Effective mass along ∇x from the ground state's density, in a face-centred cubic lattice with space group F4̄3m

In the infinite continuum, H = −∇² + (∇²√ρ)/√ρ has ground state √ρ, where

ρ = 1 − 0.4 C₁ + 0.1 C₂ + 0.4 C₃
C₁ = cos x cos y cos z
C₂ = cos 2x + cos 2y + cos 2z
C₃ = sin 2x sin 2y sin 2z

For small k along ∇x the lowest band is φ|k|². Bound φ = m/m*, which is also a mean-field condensate's superfluid fraction at this density.

Bounds are rounded outwards (lower ones down, upper ones up). Percentages come from the printed numbers.

For periodic u, the state √ρ exp(iκ(x + u)) has energy κ²J, where J = ⟨ρ|∇(x + u)|²⟩ is a mean over the cell. The best u is exact to order κ², so φ = min J. Subdividing the cell proves 0.45 ≤ ρ ≤ 1.71, so φ ≥ 0.45. By Cauchy–Schwarz, any conserved current also gives a lower bound. A uniform one gives φ ≥ 1/⟨1/ρ⟩ ≥ 0.94, and straight streamlines (Leggett) the mean of each line's harmonic mean, φ ≥ 0.95. At fixed x, ρ averages to 1 + 0.1 cos 2x, so the best u(x) gives the harmonic mean of that, φ ≤ 0.995.

Any u has a residual r = ∇·ρ∇(x + u), and correcting it would lower J by exactly ⟨r (−∇·ρ∇)⁻¹ r⟩. Replacing ρ there by its extremes puts the minimum between J − R/0.45 and J − R/1.71, where R = ⟨r (−∇²)⁻¹ r⟩. These 19 waves are needed, with −∇²f = tf:

wave | t | mean square
f₁ = sin x cos y cos z | 3 | 1/8
f₂ = sin 2x | 4 | 1/2
f₃ = cos 2x sin 2y sin 2z | 12 | 1/8
f₄ = cos x sin y sin z | 3 | 1/8
f₅ = sin 2x cos 2y + sin 2x cos 2z | 8 | 1/2
f₆ = sin 2y sin 2z | 8 | 1/4
f₇ = cos 3x sin y sin z | 11 | 1/8
f₈ = sin 3x cos y cos z | 11 | 1/8
f₉ = cos x sin 3y sin z + cos x sin y sin 3z | 11 | 1/4
f₁₀ = sin x cos 3y cos z + sin x cos y cos 3z | 11 | 1/4
f₁₁ = sin 2x cos 2y cos 2z | 12 | 1/8
f₁₂ = sin 4x | 16 | 1/2
f₁₃ = cos 3x sin 3y sin z + cos 3x sin y sin 3z | 19 | 1/4
f₁₄ = cos x sin 3y sin 3z | 19 | 1/8
f₁₅ = cos 4x sin 2y sin 2z | 24 | 1/8
f₁₆ = cos 2x sin 4y sin 2z + cos 2x sin 2y sin 4z | 24 | 1/4
f₁₇ = cos 3x sin 3y sin 3z | 27 | 1/8
f₁₈ = sin 4x cos 4y + sin 4x cos 4z | 32 | 1/2
f₁₉ = sin 4x cos 4y cos 4z | 48 | 1/8

∇x·∇C₁ = −f₁, ∇x·∇C₂ = −2 f₂ and ∇x·∇C₃ = 2 f₃. So u = 0 has r = 0.4 f₁ − 0.2 f₂ + 0.8 f₃ and R = 0.4²×(1/8)/3 + 0.2²×(1/2)/4 + 0.8²×(1/8)/12 ≈ 0.018333, giving 0.959 ≤ φ ≤ 0.990. Next vary u in f₁, f₂ and f₃.

−∇·(C₁∇f₁) = (1/4) f₂ + (1/2) f₅ + (3/4) f₁₁
−∇·(C₂∇f₁) = (1/2) f₁ + (5/2) f₈ + (5/2) f₁₀
−∇·(C₃∇f₁) = −(3/8) f₄ − (1/8) f₇ + (1/8) f₉ − (5/8) f₁₃ + (5/8) f₁₄ − (9/8) f₁₇
−∇·(C₁∇f₂) = f₁ + 3 f₈
−∇·(C₂∇f₂) = 4 f₅ + 4 f₁₂
−∇·(C₃∇f₂) = −4 f₁₅
−∇·(C₁∇f₃) = (3/4) f₄ + (5/4) f₇ + (5/4) f₉ + (7/4) f₁₃ + (7/4) f₁₄ + (9/4) f₁₇
−∇·(C₂∇f₃) = 4 f₆ + 8 f₁₅ + 8 f₁₆
−∇·(C₃∇f₃) = f₁₂ − 2 f₁₈ + 3 f₁₉

With coefficients c₁, c₂ and c₃, J = 1 − 0.1 c₁ + 0.2 c₂ − 0.2 c₃ + 0.38125 c₁² − 0.1 c₁c₂ + 2 c₂² + 1.5 c₃². Near its minimum, u = 0.13 f₁ − 0.05 f₂ + 0.07 f₃ has J ≈ 0.98244 and
r = −0.0165 f₁ + 0.013 f₂ − 0.04 f₃ + 0.0405 f₄ + 0.046 f₅ − 0.028 f₆ + 0.0415 f₇ − 0.0925 f₈ + 0.0285 f₉ − 0.0325 f₁₀ + 0.039 f₁₁ − 0.008 f₁₂ + 0.0815 f₁₃ + 0.0165 f₁₄ − 0.136 f₁₅ − 0.056 f₁₆ + 0.1215 f₁₇ + 0.056 f₁₈ − 0.084 f₁₉.
Then R ≈ 0.000805 (its largest parts being 16% from f₅, 12% from f₈ and 12% from f₁₅), so 0.9806 ≤ φ ≤ 0.9820. The best u has the symmetry of ∇x·∇ρ, and all such waves up to a cutoff give:

symmetrized waves in u | J ≤ | φ ≥ | φ ≤ | width/(1 − φ) | time
11 with t ≤ 12 | 0.98208 | 0.98133 | 0.98188 | 3.0% | 0.8 ms
29 with t ≤ 27 | 0.98183 | 0.98164 | 0.98178 | 0.77% | 1 ms
66 with t ≤ 52 | 0.9817416 | 0.9817343 | 0.9817397 | 0.030% | 6 ms
157 with t ≤ 99 | 0.98173829 | 0.98173795 | 0.98173820 | 0.0014% | 7 ms

So 1.01860149 ≤ m*/m ≤ 1.01860176. Second order in ρ − 1 gives 1 − 0.018333, which is provably too low, by about 0.39% of 1 − φ.

Changing the modulation gives:

ρ | second order | certified φ
1 − 0.2 C₁ + 0.05 C₂ + 0.2 C₃ | 0.9954 | [0.9954, 0.9955]
1 + 0.2 C₁ − 0.05 C₂ − 0.2 C₃ | 0.9954 | [0.9952, 0.9953]
1 + 0.1 C₂ + 0.4 C₃ | 0.9883 | [0.9880, 0.9881]
1 − 0.4 C₁ + 0.4 C₃ | 0.9867 | [0.9862, 0.9863]
1 − 0.4 C₁ + 0.1 C₂ | 0.9883 | [0.9888, 0.9889]